A few dressed operators in place of all of T1 and T2: 6 electrons in 5 orbitals of oxazole with its C2–H7 bond stretched to 1.20 Å

Oxazole (C₃H₃NO, SMILES c1cocn1, with its heavy atoms numbered from the left), with its C2–H7 bond stretched from 1.07 to 1.20 Å. Bond lengths in Å: C1–C2 1.36. We keep 6 electrons in 5 atom-centred combinations of RHF/6-31G orbitals, and freeze the other 30. They are 1 = p(O), 2 = sp(C2→H7), 3 = s(H7), 4 = p(C1), 5 = p(C2).

H = Σ h_pq E_pq + ½ Σ (pq|rs)(E_pq E_rs − δ_qr E_ps), where E_pq = a_p†a_q + b_p†b_q, and a and b annihilate up and down electrons. Our bounds are for this finite model, defined by these rounded integrals, with h_pq = h_qp, (pq|rs) = (qp|rs) = (rs|pq) and all others zero. All energies are in millihartree.
h11 = −2356, h22 = −2532, h33 = −1894, h44 = −1664, h55 = −2305, h14 = 16, h15 = −157, h23 = −344, h45 = −126
(11|11) = 727, (11|22) = 313, (11|33) = 221, (11|44) = 236, (11|55) = 326, (22|22) = 812, (22|33) = 476, (22|44) = 296, (22|55) = 602, (33|33) = 792, (33|44) = 206, (33|55) = 352, (44|44) = 580, (44|55) = 322, (55|55) = 596
(12|12) = 1, (14|14) = 2, (15|15) = 4, (23|23) = 12, (24|24) = 2, (25|25) = 72, (35|35) = 4, (45|45) = 5
(11|14) = 10, (11|15) = 5, (11|23) = −6, (11|45) = −3, (22|14) = 6, (22|15) = 6, (22|23) = −4, (22|45) = −17, (33|14) = 3, (33|15) = 4, (33|23) = 11, (33|45) = −5, (44|14) = 13, (44|15) = −4, (44|23) = −5, (44|45) = −11, (55|14) = 6, (55|15) = 8, (55|23) = −13, (55|45) = −11
(12|25) = −2, (14|45) = −1, (23|45) = 1, (24|25) = −6, (25|34) = 1, (25|35) = 3

Can we bound the energy E of the lowest singlet to within 0.1 with a few well-chosen sums of cubic operators? The variational 2-RDM (two-electron reduced density matrix) lower bound, or bootstrap, is a semidefinite program. Its unknowns are the one- and two-body moments (expectation values), and it minimizes ⟨H⟩ under conditions that the true state meets. The moments that it finds, the minimizer, need not be those of any state. They can be taken real, and averaged over spin rotations and the changes of orbitals' signs that leave H unchanged. We start with the sum rules ⟨N⟩ = 6, ⟨E_pq N⟩ = 6⟨E_pq⟩ and ⟨S²⟩ = 0, and with ⟨O†O⟩ ≥ 0 for every O that removes two electrons (the P condition), adds two (Q) or moves one (G). The three-index conditions T1 and T2 are large, so we impose them only on a few chosen operators, such as eigenvectors of their matrices at the current minimizer. Each can give a separate inequality, or a row of a small matrix, which covers their combinations too. At each step we try further conditions, shortlist them by their results, and from that list keep the cheapest that meets the target, or else the cheapest that gains at least two thirds as much as the best.

For orbital 1, say, α1 = a1†a1, β1 = b1†b1, α1′ = 1 − α1, n1 = E11, m1 = 2 − n1, q1 = n1 − 1, S1 is its spin, and z1 and s1 project on zero and single occupation. A configuration lists the number of electrons in each orbital. The upper bound comes from a trial state, here the lowest singlet eigenvector, at −8858.923. Its main configurations, with their weights rounded down, are 21111 35.4%, 22011 16.5%, 21102 8.7%, 21120 8.1%, 20211 7.8%, 22020 4.6%. Numbers are computed in floating point unless they are called proved. Proved bounds are rounded outwards. Unproved energies and gains can be off by 1 in their last digit, as we round them so that they add up. Working uses the printed numbers, an expectation value given without working uses the unrounded moments, and a 0 may be a small number rounded.

Step 1. P, Q and G give −8860.650, which leaves a gap of 1.727. We show a few of the moments, rounded, in units of 10⁻⁴. We mostly pick ones that differ a lot from the trial state's, or that a test below depends on.
moment | meaning | trial state | minimizer
S2·S3 | spin correlation of sp(C2→H7) and s(H7) | −4416 | −4464
S2·S4 | spin correlation of sp(C2→H7) and p(C1) | −198 | −252
S2·S5 | spin correlation of sp(C2→H7) and p(C2) | 191 | 240
S3·S4 | spin correlation of s(H7) and p(C1) | 185 | 252
S3·S5 | spin correlation of s(H7) and p(C2) | −205 | −240
E42E52 | electrons from sp(C2→H7) to p(C1) and from sp(C2→H7) to p(C2) | 52 | 226
E52E53 | electrons from sp(C2→H7) to p(C2) and from s(H7) to p(C2) | −22 | −175
Against the trial state, the minimizer changes the terms of H that move no electrons by −3.46. Among the others, it saves most on moving two electrons from sp(C2→H7) to p(C1) and p(C2) (−0.21), then two electrons from sp(C2→H7) and s(H7) to p(C2) (−0.09).

Erdahl's T1 condition is ⟨O†O + OO†⟩ ≥ 0 for any sum O of products of three annihilators. The three-body terms cancel. T2 is like T1, but for products of a creator followed by two annihilators.
We count one eigenvector for each spin multiplet, and mark the quartets with a star. T1's lowest eigenvalues are −29, −28, −27, −25, −12, −12, −11, −11, −2.8. T2's lowest eigenvalues are −52, −51, −50, −47, −41, −40, −39, −38, −30. The lowest eigenvector of T2 begins 0.41 a4†b5a3 + 0.39 a5†b5a2 + 0.29 b4†b5b3 − 0.28 a5†b4a2 + 0.25 b5†b5b2. These terms carry 55% of its weight, and on their own give ⟨O†O + OO†⟩ = 546, so the small terms are what makes it negative.

To find the numbered tests, we scan thousands of simple three-index inequalities at the minimizer, and pick a few that it breaks, favouring short ones with a large estimated gain.

(1) This tests the spins and occupations of sp(C2→H7), s(H7) and p(C2) with the T2 operators u = b2†a2a3 and v = b5†a3a5, writing (u,v) for ⟨u†v + vu†⟩.
(u,u) = ⟨α2β2′α3 + α2′β2α3′⟩ = ⟨½ s2 + ⅔ S2·S3⟩ = ½(5952) + ⅔(−4464) = 0
(v,v) = ⟨α3α5β5′ + α3′α5′β5⟩ = ⟨½ s5 + ⅔ S3·S5⟩ = ½(6491) + ⅔(−240) = 3085.5
(u,v) = ⟨a2†b5†b2a5⟩ = ⟨−⅔ S2·S5⟩ = −⅔(240) = −160
For O = 20u + v, (O,O) = 400(0) + 3085.5 + 40(−160) = −3314.5, which is impossible. The trial state gives 1687. Mixing in 3314.5/5001.5 ≈ 66% of the trial state would repair it, so alone it can close at most that much of the gap.

T2′ extends T2 by letting each of its two squares add its own single annihilators, on any of the same orbitals, to O. Three sets in braces give the orbitals for each of O's three factors. Eigenvectors halfway to the trial state are taken at the mean of its moments and the minimizer's.
A condition's cost is its number of Lagrange multipliers: one for an equation or inequality, and r(r + 1)/2 for each spin block with r rows, which makes 1000 for P, Q and G. Its gain is the rise in the bound when we add it and solve again.
To search for good orbitals for a type of condition, we estimate the gains of many choices, solve with up to three of the most promising, and list the best. Other candidates may just take the orbitals of a numbered test. In all we solve with 12 conditions, and list 11.
condition | cost | gain
lowest T1 eigenvector | 1 | 0.639
(1) alone | 1 | 0.354
7 lowest T1 eigenvectors as separate inequalities | 7 | 0.832
7 lowest T2 eigenvectors as separate inequalities | 7 | 0.876
14 lowest T2 eigenvectors as separate inequalities | 14 | 0.920
7 lowest T1 eigenvectors as one matrix | 28 | 0.989
7 lowest T1 eigenvectors halfway to the trial state as one matrix | 28 | 1.142
7 lowest T2 eigenvectors as one matrix | 28 | 0.997
7 lowest T2 eigenvectors halfway to the trial state as one matrix | 28 | 1.154
T2 on {1,4,5}†{2,3}{2,3} | 84 | 0.996
T2′ on the commutators [H, a_p] | 120 | 0.000
We keep the 7 lowest T2 eigenvectors as separate inequalities, and the gap falls to 0.851.

Step 2.
moment | meaning | trial state | minimizer
s3 | s(H7) singly occupied | 5907 | 5927
S2·S4 | spin correlation of sp(C2→H7) and p(C1) | −198 | −135
S3·S5 | spin correlation of s(H7) and p(C2) | −205 | −145
E52² | a pair from sp(C2→H7) to p(C2) | −78 | −149
E52E43 | electrons from sp(C2→H7) to p(C2) and from s(H7) to p(C1) | 98 | 215

T1's lowest eigenvalues are −13, −13, −10, −9.9, −4.6, −2.0, −1.6, −0.8, 0.0. T2's lowest eigenvalues are −21, −21, −19, −18, −15, −15, −13*, −13, −12.

(2) This tests the amplitude for moving two electrons from sp(C2→H7) and p(C1) to s(H7) and p(C2) with the T1 operators u = a2a3b3, v = a2a4b4 and w = a3b4a5.
(u,u) = ⟨α2α3β3 + α2′α3′β3′⟩ = ⟨½ − ½ s3 + ½ q2q3⟩ = 0
(v,v) = ⟨α2α4β4 + α2′α4′β4′⟩ = ⟨½ − ½ s4 + ½ q2q4⟩ = 1815
(w,w) = ⟨α3β4α5 + α3′β4′α5′⟩ = ⟨¼ + ¼ q3q4 + ¼ q3q5 + ¼ q4q5 − ⅓ S3·S4 + ⅓ S3·S5 − ⅓ S4·S5⟩ = 3163
(u,v) = ⟨a4†b4†b3a3⟩ = ⟨½ E43²⟩ = −59
(u,w) = ⟨a5†b4†b3a2⟩ = ⟨⅙ E42E53 + ⅓ E52E43⟩ = 109
(v,w) = ⟨−a3†a5†a4a2⟩ = ⟨−⅙ E32E54 + ⅙ E52E34⟩ = −2214
For O = 19u − v − w, (O,O) = 361(0) + 1815 + 3163 − 38(−59) − 38(109) + 2(−2214) = −1350, which is impossible. The trial state gives 407.

We solve with 11 conditions, and list 10.
condition | cost | gain
(2) with any coefficients | 6 | 0.165
7 lowest T1 eigenvectors as separate inequalities | 7 | 0.211
7 lowest T2 eigenvectors as separate inequalities | 7 | 0.264
9 lowest T1 eigenvectors as separate inequalities | 9 | 0.214
14 lowest T2 eigenvectors as separate inequalities | 14 | 0.295
7 lowest T2 eigenvectors as one matrix | 22 | 0.274
7 lowest T1 eigenvectors as one matrix | 28 | 0.270
7 lowest T1 eigenvectors halfway to the trial state as one matrix | 28 | 0.315
T1 on {3}{3,5}{1,2,4} | 51 | 0.230
7 lowest T2 eigenvectors in one matrix with those kept | 92 | 0.376
We keep the 7 lowest T2 eigenvectors as separate inequalities, and the gap falls to 0.587.

Step 3.
moment | meaning | trial state | minimizer
q2q4 | excess electrons in sp(C2→H7) times excess electrons in p(C1) | 274 | 286
S2·S4 | spin correlation of sp(C2→H7) and p(C1) | −198 | −229
S2·S5 | spin correlation of sp(C2→H7) and p(C2) | 191 | 226
S3·S5 | spin correlation of s(H7) and p(C2) | −205 | −243
E51 | an electron from p(O) to p(C2) | 3220 | 3225

T1's lowest eigenvalues are −5.7, −5.4, −5.0, −4.2, −3.0, −1.4, −1.3, −0.4, −0.2. T2's lowest eigenvalues are −10, −9.3, −8.9, −8.1, −7.4, −6.6, −6.0, −5.7, −5.7*. The lowest eigenvector of T2 begins 0.32 a4†b3a3 + 0.30 a5†b2a2 + 0.29 b5†b3b2 − 0.28 a5†b3a3 − 0.27 a4†b2a2. These terms carry 43% of its weight, and on their own give ⟨O†O + OO†⟩ = 46.

(3) This tests the amplitude for moving an electron from p(C1) to p(C2) with the T2 operators u = b4†a2a3, v = b1†a1a4 and w = b4†a4a5.
(u,u) = ⟨α2α3β4′ + α2′α3′β4⟩ = ⟨¼ + ¼ q2q3 − ¼ q2q4 − ¼ q3q4 + ⅓ S2·S3 + ⅓ S2·S4 + ⅓ S3·S4⟩ = 2500 + ¼(−4082) − ¼(286) − ¼(−286) + ⅓(−4421) + ⅓(−229) + ⅓(212) ≈ 0.2
(v,v) = ⟨α1β1′α4 + α1′β1α4′⟩ = ⟨½ m1 − z1 + ⅔ S1·S4⟩ = ½(1140) − 12 + ⅔(−487) ≈ 233
(w,w) = ⟨α4β4′α5 + α4′β4α5′⟩ = ⟨½ s4 + ⅔ S4·S5⟩ = ½(6640) + ⅔(−4475) ≈ 337
(u,v) = 0
(u,w) = ⟨a4†a5†a3a2⟩ = ⟨⅙ E42E53 − ⅙ E52E43⟩ = ⅙(126) − ⅙(91) ≈ 5.8
(v,w) = ⟨a5†b1†b4a1⟩ = ⟨−⅙ E54m1 + ⅓ E51E14⟩ = −⅙(549) + ⅓(−549) = −274.5
For O = 18u − 7v − 6w, (O,O) = 324(0.2) + 49(233) + 36(337) − 252(0) − 216(5.8) + 84(−274.5) = −697, which is impossible. The trial state gives 253.

We solve with 12 conditions, and list 11.
condition | cost | gain
(3) with any coefficients | 6 | 0.095
7 lowest T1 eigenvectors as separate inequalities | 7 | 0.168
7 lowest T2 eigenvectors as separate inequalities | 7 | 0.244
9 lowest T1 eigenvectors as separate inequalities | 9 | 0.169
7 lowest T2 eigenvectors halfway to the trial state as one matrix | 22 | 0.318
7 lowest T1 eigenvectors as one matrix | 28 | 0.266
7 lowest T1 eigenvectors halfway to the trial state as one matrix | 28 | 0.321
7 lowest T2 eigenvectors as one matrix | 28 | 0.281
T1 on {3}{1,2,4}{3,4,5} | 120 | 0.196
T2′ on the commutators [H, a_p] | 120 | 0.000
7 lowest T2 eigenvectors in one matrix with those kept | 211 | 0.375
We keep the 7 lowest T2 eigenvectors halfway to the trial state as one matrix, and the gap falls to 0.269.

Step 4. The unit is now 10⁻⁵.
moment | meaning | trial state | minimizer
S2·S3 | spin correlation of sp(C2→H7) and s(H7) | −44162 | −44238
S2·S4 | spin correlation of sp(C2→H7) and p(C1) | −1981 | −1664
S2·S5 | spin correlation of sp(C2→H7) and p(C2) | 1910 | 1750
S3·S4 | spin correlation of s(H7) and p(C1) | 1849 | 1548
E52² | a pair from sp(C2→H7) to p(C2) | −779 | −852
Against the trial state, the minimizer changes the terms of H that move no electrons by −0.486. Among the others, it saves most on moving a pair from sp(C2→H7) to p(C2) (−0.053), then an electron from sp(C2→H7) to s(H7) (−0.051), then an electron from p(O) to p(C2) (−0.020).

T1's lowest eigenvalues are −38, −29, −25, −17, −13, −10, −7.3. T2's lowest eigenvalues are −57, −54, −46, −43, −40, −38, −37*, −36, −36*. The lowest eigenvector of T2 begins 0.44 a4†b3a3 − 0.36 a4†b2a2 − 0.30 a4†b5a4 + 0.27 b3†b5b3 + 0.25 a3†b5a3. These terms carry 55% of its weight, and on their own give ⟨O†O + OO†⟩ = 6161.

(4) This tests the amplitude for moving two electrons from sp(C2→H7) and s(H7) to p(C1) and p(C2) with the T2 operators u = b5†a2a3, v = b2†a2a4 and w = b3†a3a4.
(u,u) = ⟨α2α3β5′ + α2′α3′β5⟩ = ⟨¼ + ¼ q2q3 − ¼ q2q5 − ¼ q3q5 + ⅓ S2·S3 + ⅓ S2·S5 + ⅓ S3·S5⟩ = 14
(v,v) = ⟨α2β2′α4 + α2′β2α4′⟩ = ⟨½ s2 + ⅔ S2·S4⟩ = 28451
(w,w) = ⟨α3β3′α4 + α3′β3α4′⟩ = ⟨½ s3 + ⅔ S3·S4⟩ = 30604
(u,v) = ⟨−a4†b5†b2a3⟩ = ⟨−⅙ E42E53 − ⅓ E52E43⟩ = −599
(u,w) = ⟨a4†b5†b3a2⟩ = ⟨⅓ E42E53 + ⅙ E52E43⟩ = 638
(v,w) = ⟨−a2†b3†b2a3⟩ = ⟨⅔ S2·S3⟩ = −29492
For O = 2u − v − w, (O,O) = 4(14) + 28451 + 30604 − 4(−599) − 4(638) + 2(−29492) = −29, which is impossible. The trial state gives 24.7. So alone it can close at most 29/53.7 ≈ 54% of the gap.

condition | cost | gain
lowest T1 eigenvector | 1 | 0.047
lowest T2 eigenvector | 1 | 0.064
(4) alone | 1 | 0.004
7 lowest T1 eigenvectors as separate inequalities | 7 | 0.062
7 lowest T2 eigenvectors as separate inequalities | 7 | 0.074
7 lowest T2 eigenvectors as one matrix | 22 | 0.090
7 lowest T1 eigenvectors as one matrix | 28 | 0.070
T2 on {1,4,5}†{2,3}{2,3} | 84 | 0.005
7 lowest T2 eigenvectors in one matrix with those kept | 331 | 0.151
We keep the 7 lowest T2 eigenvectors in one matrix with those kept, and the gap falls to 0.118.

Step 5.
moment | meaning | trial state | minimizer
q4 | excess electrons in p(C1) | 4513 | 4453
q2q5 | excess electrons in sp(C2→H7) times excess electrons in p(C2) | −1534 | −1619
q3q5 | excess electrons in s(H7) times excess electrons in p(C2) | 1494 | 1580
E51 | an electron from p(O) to p(C2) | 32197 | 32202
E32² | a pair from sp(C2→H7) to s(H7) | 38085 | 38025

T1's lowest eigenvalues are −8.3, −7.8, −5.7, −3.2, −2.9, −0.9. T2's lowest eigenvalues are −18, −18, −17, −14, −13, −11, −9.7, −9.6, −9.1*.

condition | cost | gain
lowest T1 eigenvector | 1 | 0.012
6 lowest T1 eigenvectors as separate inequalities | 6 | 0.013
7 lowest T2 eigenvectors as separate inequalities | 7 | 0.027
5 lowest T1 eigenvectors halfway to the trial state as one matrix | 15 | 0.016
6 lowest T1 eigenvectors as one matrix | 21 | 0.015
7 lowest T2 eigenvectors halfway to the trial state as one matrix | 22 | 0.031
7 lowest T2 eigenvectors as one matrix | 28 | 0.029
T1 on {2,3}{2,3,5}{3,4,5} | 146 | 0.004
7 lowest T2 eigenvectors in one matrix with those kept | 534 | 0.049
We keep the 7 lowest T2 eigenvectors as separate inequalities, and the gap falls to 0.091.

These five additions cost 374, and meet the target. Leaving out each addition in turn would lose 0.000, 0.000, 0.000, 0.170 and 0.027. So step 3's addition, the costliest that the target can spare, could now be dropped, which would save 22 and leave a gap of 0.091. For comparison, P, Q and G would leave 0.105 with all of T1 at a cost of 875, or 0.008 with all of T2′ at a cost of 10455.

For the conditions that we kept, the Lagrange multipliers write H as a constant plus terms with nonnegative expectation values (a sum-of-squares certificate, too long to print). Rounding them and the trial state, checking in exact arithmetic and rounding the result outwards proves −8859.014 ≤ E ≤ −8858.922.
Evaluating the certificate in the trial state shows where the remaining gap is, rounded so as to add up: 0.002 in P, 0.016 in Q, 0.034 in G, 0.030 in step 4's addition and 0.009 in step 5's addition. The other conditions have under 0.001 each.